Moment hierarchy for the mixed-spin (1/2, 1) Heisenberg model on the diamond-decorated body-centred cubic lattice, J = (1, 1)

Spins 1/2 (A sites) and 1 (B sites) sit on the infinite body-centred cubic lattice with every bond replaced by a bonded pair of sites, each joined to both its ends. Its 3D cell has nine sites (A, B1 to B8), and B1(1,0,0) is B1 shifted by (1,0,0) cells. Each cell's 20 bonds form two symmetry classes:
class 1, J₁ = 1: A–B1, A–B1(1,0,0), A–B2, A–B2(−1,−1,−1), A–B3, A–B3(0,0,1), A–B4, A–B4(0,1,0), A–B5, A–B5(0,0,1), A–B6, A–B6(0,1,0), A–B7, A–B7(1,0,0), A–B8, A–B8(−1,−1,−1) (making a connected net)
class 2, J₂ = 1: B1–B7, B2–B8, B3–B5, B4–B6 (making dimers)
H = Σ J Sᵢ·Sⱼ counts each bond once, with ħ = 1. Bound the ground-state energy per site, e.

Bounds and proved ranges are rounded outwards (lower ends down, upper ends up). Gaps and percentages come from the printed numbers.

Let c₁, c₂ be the means of ⟨S·S⟩ over each class. Then e = (16/9)c₁ + (4/9)c₂. Squares give a first bound. Their four-spin terms cancel by S×S = iS, and an unbonded pair is given its extreme S·S.
Let S be A's spin, and L₁ the sum over B1, B1(1,0,0), B2, B2(−1,−1,−1), B3, B3(0,0,1), B4, B4(0,1,0), B5, B5(0,0,1), B6, B6(0,1,0), B7, B7(1,0,0), B8, B8(−1,−1,−1). For U = −16S − 0.5 L₁ + iS×L₁ and V = 8 + S·L₁,
  0 ≤ U†·U + V² = 256 + 62S·L₁ + L₁².
On average S·L₁ = 16c₁ and L₁² ≤ 256 + 16c₂, so 992c₁ + 16c₂ ≥ −512.
Let S be B1's spin, and L₁ the sum over A, A(−1,0,0) and L₂ the spin of B7. For U = −2.1 S − 1.1 L₁ − 1.1 L₂ + iS×(L₁ + L₂) and V = 2 + S·(L₁ + L₂),
  0 ≤ U†·U + V² = 12.82 + 9.62 S·L₁ + 9.62 S·L₂ + 3.21 L₁² + 6.42 L₁·L₂ + 3.21 L₂².
On average S·L₁ = 2c₁, S·L₂ = c₂, L₁² ≤ 2, L₁·L₂ = 2c₁ and L₂² = 2, so 32.08 c₁ + 9.62 c₂ ≥ −25.66.
Multiplying by 0.000315 and 0.04568 and adding gives e ≥ −1.33343 + R, with the remainder R = −0.00012 c₁ − 0.00004 c₂ (rounded away from zero). Since c₁ ≤ 1/2 and c₂ ≤ 1, R ≥ −0.0001. So e ≥ −1.3336.

Any state bounds e from above. These repeat a unit along the given cell vectors, perhaps with commuting or disjoint gates on top, so that interval arithmetic can evaluate them on the infinite lattice.
optimized unit | repeated by | e ≤
nine unentangled spins | (1,0,0) (0,1,0) (0,0,1) | −0.6666
nine spins with 20 commuting gates exp(−iθSᶻSᶻ), one a bond, in local axes | (1,0,0) (0,1,0) (0,0,1) | −0.8735
one 9-site cluster | (1,0,0) (0,1,0) (0,0,1) | −0.9157
two 9-site clusters joined by two 3-site gates | (1,1,2) (1,0,0) (0,1,0) | −0.9287

The matrix ⟨P†Q⟩ over any list of operators is positive semidefinite in every state. A ground state averaged over symmetries keeps its energy, so entries can be equated under translations and 96 point operations, and many vanish or coincide by spin symmetries and time reversal. Optimizing over the remaining entries, or moments, is a semidefinite program, whose dual certificate is verified in interval arithmetic. Lists are centred on A and B1, with 1 included, and reach is the sum of an operator's sites' distances from the centre, in bonds. For example, with A, B1, B2 as sites 0 to 2, the matrix's real part, summed over components, includes
P \ Q | S₀ | S₁ | S₂ | iS₀×S₁ | iS₀×S₂
S₀ | 3/4 | c₁ | c₁ | −c₁ | −c₁
S₁ | c₁ | 2 | ⟨S₁·S₂⟩ | c₁ | 0
S₂ | c₁ | ⟨S₁·S₂⟩ | 2 | 0 | c₁
iS₀×S₁ | −c₁ | c₁ | 0 | 1 − (1/2)c₁ | (1/2)⟨S₁·S₂⟩
iS₀×S₂ | −c₁ | 0 | c₁ | (1/2)⟨S₁·S₂⟩ | 1 − (1/2)c₁

rung | operators added (how many at each centre) | moments | e ≥ | relative gap to −0.9287 | uncertified c₁, c₂ | seconds
1 | Sᵢ to reach 1 (17+4) | 9 | −1.5556 | 68% | −0.75, −0.50 | <0.1
2 | Sᵢ to reach 2 (25+32) | 33 | −1.5556 | 68% | −0.75, −0.50 | <0.1
3 | Sᵢ·Sⱼ on bonds to reach 5 (152+75) | 188 | −1.1398 | 23% | −0.27, −1.50 | 0.2
4 | Sᵢ×Sⱼ on bonds to reach 4 (40+47) | 311 | −1.0450 | 13% | −0.21, −1.51 | 0.5
5 | rank-2 SᵢSⱼ on bonds to reach 4 (40+47) | 311 | −1.0450 | 13% | −0.21, −1.51 | 0.5
6 | products of spins two steps apart to reach 3 (360+171) | 1101 | −1.0437 | 12% | −0.20, −1.54 | 4
7 | Sᵢ to reach 4 (163+218); Sᵢ·Sⱼ on bonds to reach 8 (320+357); Sᵢ×Sⱼ on bonds to reach 6 (208+75); rank-2 SᵢSⱼ on bonds to reach 8 (320+357) | 4063 | −1.0434 | 12% | −0.20, −1.54 | 90
Rank 2 is the symmetric traceless part of the tensor product, and pairs two steps apart get all three products. The levels of a triangle require 2c₁ + c₂ ≥ −2, but rung 3 has −2.04. Rung 4 has −1.93.

Starting from rung 6's −1.0437, each group of operators is either dropped or extended by one shell, and the extensions' gains were used to choose rung 7:
operators | e ≥ if dropped | next reach (how many) | moments | e ≥ if extended
Sᵢ | −1.0471 | 3 (137+46) | 1148 | −1.0435
Sᵢ·Sⱼ on bonds | −1.0449 | 6 (208+75) | 1222 | −1.0436
Sᵢ×Sⱼ on bonds | −1.0471 | 5 (152+75) | 1643 | −1.0437
rank-2 SᵢSⱼ on bonds | −1.0449 | 5 (152+75) | 1643 | −1.0437
products of spins two steps apart | −1.0450 | not run | – | –
Adding Sᵢ·Sⱼ on bonds gained 0.4158 at first, but only 0.0012 of that is lost by dropping them now.

Rung 7 raises the −1.3336 worked out above to −1.0434, with a separate certificate that isn't printed. So −1.0434 ≤ e ≤ −0.9287, which is 0.2621 to 0.3768 below the unentangled state's −0.6666. Minimizing and maximizing a mean under rung 6 and e ≤ −0.9287 bounds it too.
symmetry-averaged mean | rung 7, uncertified | best trial state | proved range
c₁ | −0.202 | −0.178 | −0.355 to −0.030
c₂ | −1.541 | −1.377 | −1.968 to −0.672
S·S on A–A(1,0,0) (2 steps) | 0.200 | not run | ≥ −0.252
S·S on A–B1(0,−1,0) (3 steps) | −0.154 | not run | −0.356 to 0.221
S·S on A–B1(0,1,0) (3 steps) | −0.154 | not run | −0.355 to 0.137
S·S on A–A(1,1,0) (4 steps) | 0.203 | not run | ≥ −0.699
S·S on A–A(1,−1,0) (4 steps) | 0.203 | not run | not run

At other values of J₂, rung 6 and a state with commuting gates, its repeating unit and angles chosen afresh for each row, give these bounds, beside the rung's uncertified means:
J₂ | e ≥ | e ≤ | relative gap | c₁ | c₂ | S·S on A–A(1,0,0)
0.25 | −0.8322 | −0.8316 | 0.072% | −0.53 | 1.00 | 0.23
0.5 | −0.7810 | −0.7205 | 8.4% | −0.38 | −0.47 | 0.22
0.75 | −0.8860 | −0.7487 | 18% | −0.26 | −1.26 | 0.21
1.25 | −1.2235 | −1.0235 | 20% | −0.16 | −1.69 | 0.19
1.5 | −1.4169 | −1.1839 | 20% | −0.13 | −1.79 | 0.19
2 | −1.8261 | −1.5188 | 20% | −0.09 | −1.88 | 0.18